Energy bounds for the spin-1 Heisenberg chain with nickel-mean bonds

An infinite chain has spins Sₙ of length 1 (ħ = 1). A bond of type A adds Sₙ·Sₙ₊₁ to H, and one of type B adds 0.5 Sₙ·Sₙ₊₁. Each site adds 0.5 (Sᶻₙ)². The letters are those of the infinite word that A → ABBB, B → A generates. Bound the ground-state energy per site, e.

Bounds are rounded outwards (lower ones down, upper ones up). Gaps come from the printed bounds.

The word begins ABBBAAAABBBABBBABBBABBBA. The letter counts transform by [[1, 1], [3, 0]], with leading eigenvalue (1 + √13)/2, so A and B have frequencies (−1 + √13)/6 and (7 − √13)/6. Counting longer words in the substituted ones gives theirs likewise. Share each term equally among the windows of three spins that hold it. H is the sum of the windows' operators, so e is at least the mean of their lowest levels.

bonds | frequency | operator | lowest level
AA | (−5 + 2√13)/9 | 0.5 S₁·S₂ + 0.5 S₂·S₃ + (1/6) (Sᶻ₁)² + (1/6) (Sᶻ₂)² + (1/6) (Sᶻ₃)² | −1.2678
AB | (7 − √13)/18 | 0.5 S₁·S₂ + 0.25 S₂·S₃ + (1/6) (Sᶻ₁)² + (1/6) (Sᶻ₂)² + (1/6) (Sᶻ₃)² | −0.9394
BA | (7 − √13)/18 | 0.25 S₁·S₂ + 0.5 S₂·S₃ + (1/6) (Sᶻ₁)² + (1/6) (Sᶻ₂)² + (1/6) (Sᶻ₃)² | −0.9394
BB | (7 − √13)/9 | 0.25 S₁·S₂ + 0.25 S₂·S₃ + (1/6) (Sᶻ₁)² + (1/6) (Sᶻ₂)² + (1/6) (Sᶻ₃)² | −0.5315

So e ≥ −0.8663.

From above, cut the chain into blocks in symmetrized ground states, so that cut bonds average to zero. For example, open blocks have ground energies −1.414 for A, −0.500 for B, −3.485 for AAA, −2.717 for AAB, −2.146 for ABB, −2.014 for BAB and −1.320 for BBB. Optimized cuts give e ≤ −0.492 for blocks of up to 2 spins, −0.597 for 4, −0.658 for 6, −0.676 for 8 and −0.687 for 10. With up to six, the main blocks are BBABB (43% of the spins), BAAAA (18%) and AAAAB (18%). After 8 substitutions A and B become blocks of 1159 and 508 spins that tile the chain with the frequencies of A and B. On them, matrix-product states of bond dimension 16 have energies of at most −844.69 and −366.68, so the mean energy over the mean length gives e ≤ −0.726.

In the optimized lower bounds below, each window may pass to the next any operator on their common spins, which can beat the shares printed above. A gap is the distance to −0.726, as a fraction of that bound's depth below the infinite-temperature energy of 1/3.

spins | words | equal shares | gap | optimized | gap | time
3 | 4 | −0.8663 | 13% | −0.821 | 9.0% | 0.4 s
4 | 7 | −0.837 | 10% | −0.793 | 6.3% | 2 s
5 | 9 | −0.803 | 7.3% | −0.759 | 3.1% | 23 s

Hence −0.759 ≤ e ≤ −0.726. The lower bound comes from the optimized windows of five spins in this table, by a separate certificate that is not printed.